Casimir bounds for spins 1/2 on a pentagonal prism with all its sides capped

All 15 sites have spin s = 1/2. H = Σ J Sᵢ·Sⱼ over 35 bonds:
J = 2 on 1–6, 1–11, 1–15, 2–7, 2–11, 2–12, 3–8, 3–12, 3–13, 4–9, 4–13, 4–14, 5–10, 5–14, 5–15, 6–11, 6–15, 7–11, 7–12, 8–12, 8–13, 9–13, 9–14, 10–14, 10–15
J = 1 on 1–2, 1–5, 2–3, 3–4, 4–5, 6–7, 6–10, 7–8, 8–9, 9–10
Bound E₀, the lowest of its 32,768 energies, by splitting H into solvable pieces.

Bounds are rounded outwards (lower ones down, upper ones up). Gaps, the slack and its shares come from the printed numbers.

If H is a sum of pieces, E₀ is at least the sum of their lowest eigenvalues. S(A) sums the spins on the sites A, so S(A)² = Σ s(s+1) + 2Σ Sᵢ·Sⱼ. Two such spins of sizes a and b, coupled to c (written a ⊗ b → c), have S(A)·S(B) = [c(c+1) − a(a+1) − b(b+1)]/2. Images are under the 20 symmetries generated by (2 5)(3 4)(7 10)(8 9)(11 15)(12 14), (1 2)(3 5)(6 7)(8 10)(12 15)(13 14) and (1 6)(2 7)(3 8)(4 9)(5 10).

Minimizing each bond, E₀ ≥ −10×(1/2)×(1/2 + 1) − 25×2×(1/2)×(1/2 + 1) = −45. That would need S₁·S(2,5,6,11,15) = −5×0.75 = −3.75, below its minimum −1.75.

A star is a site with some of its neighbours. A linear program shares the couplings among stars:
  0.5 S₁·S(2,6,11,15) ≥ −0.5×(1/2)×(2 + 1) = −0.75 [20 images]
  S₁₁·S(1,2,6,7) ≥ −(1/2)×(2 + 1) = −1.5; likewise S₁₂·S(2,3,7,8), S₁₃·S(3,4,8,9), S₁₄·S(4,5,9,10) and S₁₅·S(1,5,6,10)
Pairs in several pieces get their full J: 2×0.5 = 1 on 1–2; 4×0.5 = 2 on 1–6; 1 + 2×0.5 = 2 on 1–11 (and pairs equivalent by symmetry). So E₀ ≥ −20×0.75 − 5×1.5 = −22.5. No weights do better: ⟨Sᵢ·Sⱼ⟩ = −0.25 on 1–2; −0.5 on 1–6; −0.375 on 1–11 (and images) obeys all such inequalities at this energy. But it makes S(1,6,11)² = 2.25 + 2×(−0.5 − 2×0.375) = −0.25, below its minimum 0.75.

Adding triangles:
  0.5 S(1,2,11)² ≥ 0.5×(1/2)×(3/2) = 0.375 [10 images]
  0.5 S(1,6,11)² ≥ 0.5×(1/2)×(3/2) = 0.375 [10 images]
Pairs in several pieces get their full J: 2×1 = 2 on 1–6, 1–11 (and pairs equivalent by symmetry). Subtract the squares' s(s+1) terms, 30×0.75 = 22.5. So E₀ ≥ 10×0.375 + 10×0.375 − 22.5 = −15. Bicliques such as S(1,7)·S(2,6,11) gain nothing.

Any state's mean energy bounds E₀ from above. A collinear state with 2, 3, 5, 6, 7, 9 down frustrates 1–11, 1–15, 2–3, 2–7, 4–13, 4–14, 6–7, 8–12, 8–13, 10–14, 10–15 and gives −16×0.5 − 8×0.25 + 2×0.25 + 9×0.5 = −5. In a coupled state Sᵢ acts as gᵢS(A) (projection theorem), with g = 1 at first. Joining A to B adds the energy K times the product S(A)·S(B), where K = Σ J gᵢgⱼ over the bonds between them:
  Align S(2,7) to 1: g = 1/2, inner bonds 2×0.25 = 0.5.
  Align S(3,9) to 1: g = 1/2.
  Align S(4,8) to 1: g = 1/2.
  Align S(5,10) to 1: g = 1/2, inner bonds 2×0.25 = 0.5.
  Align S(11,12) to 1: g = 1/2.
  Align S(14,15) to 1: g = 1/2.
  S(5,10) with S(14,15), 1 ⊗ 1 → 0: product (0 − 2 − 2)/2 = −2, K = 4×2×(1/2)×(1/2) = 2, energy −4.
  S₁ with S₆, 1/2 ⊗ 1/2 → 0: product (0 − 0.75 − 0.75)/2 = −0.75, K = 2, energy −1.5.
  S(3,9) with S(4,8), 1 ⊗ 1 → 1: product (2 − 2 − 2)/2 = −1, K = 2×1×(1/2)×(1/2) + 2×2×(1/2)×(1/2) = 1.5, energy −1.5; g scales by 1/2 and 1/2.
  S(2,7) with S(11,12), 1 ⊗ 1 → 0: product (0 − 2 − 2)/2 = −2, K = 4×2×(1/2)×(1/2) = 2, energy −4.
  S(3,4,8,9) with S₁₃, 1 ⊗ 1/2 → 1/2: product (0.75 − 2 − 0.75)/2 = −1, K = 4×2×(1/4) = 2, energy −2.
So E₀ ≤ 2×0.5 − 2×4 − 2×1.5 − 2 = −12, with S = 1/2 carried by S(3,4,8,9,13).

method | certified E₀ | relative gap to −12.885
35 bonds | ≥ −45.000 | 249%
+ 315 stars | ≥ −22.500 | 75%
+ 20 triangles | ≥ −15.000 | 16%
+ 40 bicliques | ≥ −15.000 | 16%
+ mixtures of S(A)², S(B)², S(A)·S(B) on pairs, ≤ 6 connected sites, stars or bicliques (0.1 s) | ≥ −15.000 | 16%
SDP, ⟨O†O⟩ ≥ 0 for O linear in the spins (10 moments, <0.1 s) | ≥ −21.444 | 66%
SDP, O quadratic (251 moments, 0.3 s) | ≥ −13.767 | 6.8%
collinear | ≤ −5.000 | 61%
coupled | ≤ −12.000 | 6.9%
matrix-product state (66 multiplets kept, S = 1/2, 1 s) | ≤ −12.885 | 0

Uncertified ⟨Sᵢ·Sⱼ⟩, averaged over images, in the matrix-product state (coupled state in brackets): −0.090 (−0.050) on 1–2, −0.150 (−0.150) on 1–6, −0.262 (−0.250) on 1–11. The last split's slack, −12.885 + 15 = 2.115, divides among its pieces by how far their means in that state (from unrounded correlations) exceed their minima:
piece | mean | minimum | share with images
0.5 S(1,2,11)² | 0.5106 | 0.375 | 64%
0.5 S(1,6,11)² | 0.451 | 0.375 | 36%